An image state outside a metal in a pressing field and a parallel magnetic field

The image charge is 1, and its plane lies β = 1 behind the wall, so v = 0.25/(z + 1). In atomic units H = −½ d²/dz² + V on the continuum z > 0, with a hard wall at 0 and V = −v + 0.001z + 0.00005z², for B = 0.01 and an orbit centred on the wall. Enclose E, the third level.

Bounds are rounded outwards (lower ones down, upper ones up), and coefficients so as to lower each tangent and raise the parabola. Gaps and percentages come from the printed numbers.

Near 0, v ≈ 0.25 − 0.25z, and far out v ≈ 0.25/z − 0.25/z². Since V ≥ −0.25/z, the Coulomb level with two nodes, n = 3, gives E ≥ −0.25²/(2·3²) = −1/288. V is convex in 1/z, so it lies above its tangent at z = 13, 0.05007 − 0.6043/z. Hence E ≥ 0.05007 − 0.6043²/(2·3²) ≥ 0.02978. V is concave in z², so it lies below the parabola −0.00757 + 0.00008918z² that touches at z = 20. Its frequency is ω = √0.00017836, so E ≤ −0.00757 + 5.5ω ≤ 0.06589.

Some values, each from the unrounded v:
z | z·v | V | tangent | parabola
0.5 | 0.0833 | −0.166 | −1.16 | −0.00755
2 | 0.167 | −0.0811 | −0.252 | −0.00721
5 | 0.208 | −0.0354 | −0.0708 | −0.00534
9 | 0.225 | −0.0120 | −0.0171 | −3.46e-4
10 | 0.227 | −0.00773 | −0.0104 | 0.00135
20 | 0.238 | 0.0281 | 0.0199 | 0.0281
30 | 0.242 | 0.0669 | 0.0299 | 0.0727
50 | 0.245 | 0.170 | 0.0380 | 0.215
90 | 0.247 | 0.492 | 0.0434 | 0.715

Temple's E ≥ ⟨H⟩ − variance/(ρ − ⟨H⟩) needs a floor ρ under all but three levels. The tangent at z = 16, with n = 4, gives 0.06953 − 0.8871²/(2·4²) ≥ 0.04493, which is below E. Counting nodes in a staircase below V gives ρ = 0.0805.

Lehmann's and Ritz's bounds from z (1 + αz)exp(−αz), with a geometric sequence of α chosen afresh in each row. The moments (uncertified) are Ritz's, and the variance is that of the mixture with the highest Temple bound. Gaps are relative to the last ⟨v⟩.
functions | first α | ratio | ⟨z⟩ | ⟨v⟩ | variance | lower | upper | gap/⟨v⟩ | seconds, given the α
3 | 0.2 | 1.2 | 21.3 | 0.0201 | 4.7e-4 | 0.036 | 0.064 | 1.4 | 0.02
4 | 0.2 | 1.3 | 21.6 | 0.0180 | 2.6e-4 | 0.047 | 0.062 | 0.77 | 0.03
5 | 0.2 | 1.2 | 17.4 | 0.0218 | 1.8e-4 | 0.0502 | 0.0577 | 0.38 | 0.03
7 | 0.3 | 1.2 | 18.6 | 0.0194 | 2.3e-5 | 0.05550 | 0.05643 | 0.048 | 0.04
10 | 0.2 | 1.2 | 18.3 | 0.0195 | 4.3e-6 | 0.05597 | 0.05609 | 0.0062 | 0.06
14 | 0.1 | 1.2 | 18.3 | 0.0195 | 1.8e-6 | 0.056049 | 0.056071 | 0.0011 | 0.07
19 | 0.05 | 1.2 | 18.3 | 0.0195 | 6.7e-8 | 0.0560649 | 0.0560673 | 1.2e-4 | 0.1

So 0.0560649 ≤ E ≤ 0.0560673. Half of the variance comes from z < 21 with three functions, and from z < 30 with 19. Relative to ⟨v⟩, the earlier lower bounds fall short of the best upper one by 305% (Coulomb) and 135% (tangent).

Varying β:
β | tangent | parabola | lower | upper
0.35 | 0.02909 | 0.06552 | 0.053481 | 0.053505
0.7 | 0.02947 | 0.06572 | 0.055028 | 0.055050
1 | 0.02978 | 0.06589 | 0.056064 | 0.056068
1.4 | 0.03015 | 0.0661 | 0.057154 | 0.057175
2.8 | 0.03186 | 0.0668 | 0.059822 | 0.059845